Moment bounds for a linear bridge between formally e_g¹ and e_g² ions

The cluster has five orbitals and five electrons, with model parameters in eV:
- ion A: orbitals z² and x²−y² at ε = 1.8, with x²−y² raised by 0.3; U = 4, J = 0.6
- ligand L: orbital z at ε = 0; no interaction
- ion B: orbitals z² and x²−y² at ε = −2.8, with x²−y² raised by 0.3; U = 4, J = 0.6
Each atom has Σ εᵢnᵢ + U Σ nᵢ↑nᵢ↓, plus Kanamori's (U − 5J/2)nᵢnⱼ − 2J Sᵢ·Sⱼ + J(c†ᵢ↑c†ᵢ↓cⱼ↓cⱼ↑ + h.c.) for each pair of its orbitals. The hopping −t Σσ (c†ᵢσ cⱼσ + h.c.) has t = 1.5 for A(z²)–L(z) and B(z²)–L(z).

E(S) is this finite model's lowest energy with total spin S, measured from −1.3 eV, the rounded minimum without hopping. Do high-degree operators on single atoms or bilinears between atoms give the better lower bound?

Bounds are rounded outwards (lower ones down, upper ones up, after a tiny safety margin that can shift even round values). Gaps and percentages come from the printed numbers, and those marked ≤ are rounded up.

Writing n(s) for n electrons with spin s, the interacting atoms have these lowest energies at and near their fillings:
- A: 0(0) at 0; 1(1/2) at 1.8; 2(0) at 7.229; 2(1) at 6.1
- B: 1(1/2) at −2.8; 2(0) at −1.971; 2(1) at −3.1; 3(1/2) at 0.9

Without hopping, a lowest state has 1(1/2) on A, 2(0) on L and 2(1) on B, at 1.8 − 3.1. With it, numerical eigenvectors give E(1/2) ≤ −1.09216, E(3/2) ≤ −1.10684 and E(5/2) ≤ 4.3001. For certified lower bounds we minimize ⟨H⟩ over symmetric moments that make ⟨X†Y⟩ positive semidefinite for X and Y in one list for the whole cluster, in a state annihilated by Σnᵢ − 5, by the total Sᶻ − S and S⁺, and by operators that lead to an impossible sector. The list always has 1, c, c† and the bilinears within each atom.

One route adds the bilinears between atoms, which gives the D, Q and G conditions. The other makes each interacting atom's density matrix positive, and adds the spin-½ parts of its cubic operators c†cc and quintic ones c†c†ccc, with adjoints, in which just one orbital, a hopping one, appears an odd number of times. For example, with A's orbitals numbered in order, the commutator of c₁↑ with that atom's energy is 1.8c₁↑ + 4n₁↓c₁↑ + 2.2n₂↑c₁↑ + 2.8n₂↓c₁↑ − 0.6S⁻₂c₁↓ + 0.6c†₁↓c₂↓c₂↑. Spin dressing adds Sᶻc↑ + S⁻c↓, with an ion's spin and another atom's hopping electron.

constraints | moments for each S | seconds | E(1/2) ≥ | E(3/2) ≥ | gap/|E(3/2)|
atomic density matrices | 91, 91 | 0.1 | −1.756 | −1.291 | 17%
those + cubic | 155, 155 | 0.3 | −1.306 | −1.1110 | 0.38%
those + cubic + quintic | 283, 283 | 0.5 | −1.244 | −1.1110 | 0.38%
DQG | 165, 165 | 0.2 | −1.0936 | −1.10685 | ≤0.01%
DQG + atomic density matrices | 175, 175 | 0.5 | −1.0935 | −1.10685 | ≤0.01%
both routes | 335, 335 | 0.6 | −1.0933 | −1.10685 | ≤0.01%
both + spin dressing | 421, 421 | 0.9 | −1.09301 | −1.10685 | ≤0.01%

For the quartet, which hopping takes down to −1.11 eV, DQG ends within 0.01 meV, while the atomic route leaves 4.16 meV. The trial states put the doublet 14.68 meV above the quartet, and the table proves at least 13.83 meV. These are some uncertified optimal moments for S = 3/2, each rounded on its own, where a hop is Σσ (c†c + h.c.).

mean of | first row | with cubic | DQG | last row | trial state, symmetrized
electrons in A(z²) | 0.310 | 0.184 | 0.181 | 0.181 | 0.181
electrons in A(x²−y²) | 1.000 | 1.000 | 1.000 | 1.000 | 1.000
electrons in L(z) | 1.690 | 1.743 | 1.746 | 1.746 | 1.746
electrons in B(z²) | 1.000 | 1.073 | 1.073 | 1.073 | 1.073
electrons in B(x²−y²) | 1.000 | 1.000 | 1.000 | 1.000 | 1.000
spin squared on A | 1.086 | 0.928 | 0.922 | 0.922 | 0.922
spin squared on B | 1.918 | 1.884 | 1.884 | 1.884 | 1.884
hop A(z²)–L(z) | 1.119 | 1.071 | 1.066 | 1.066 | 1.066
hop L(z)–B(z²) | 0.821 | 0.610 | 0.606 | 0.606 | 0.606
spin product of A and B | 0.465 | 0.490 | 0.515 | 0.515 | 0.515

Scaling every hopping changes the comparison as follows.

S | factor | E(S) ≤ | with cubic | gap | DQG | gap
1/2 | 0.25 | −0.060385 | −0.0670 | 11% | −0.060387 | ≤0.01%
1/2 | 0.5 | −0.24993 | −0.2862 | 15% | −0.24997 | ≤0.02%
1/2 | 2 | −4.2361 | −4.608 | 8.8% | −4.2389 | 0.066%
1/2 | 4 | −12.0893 | −12.485 | 3.3% | −12.0937 | 0.036%
3/2 | 0.25 | −0.058879 | −0.058881 | ≤0.01% | −0.058880 | ≤0.01%
3/2 | 0.5 | −0.22724 | −0.22726 | ≤0.01% | −0.22725 | ≤0.01%
3/2 | 2 | −4.20456 | −4.2207 | 0.38% | −4.20457 | ≤0.01%
3/2 | 4 | −11.88688 | −11.9043 | 0.15% | −11.88689 | ≤0.01%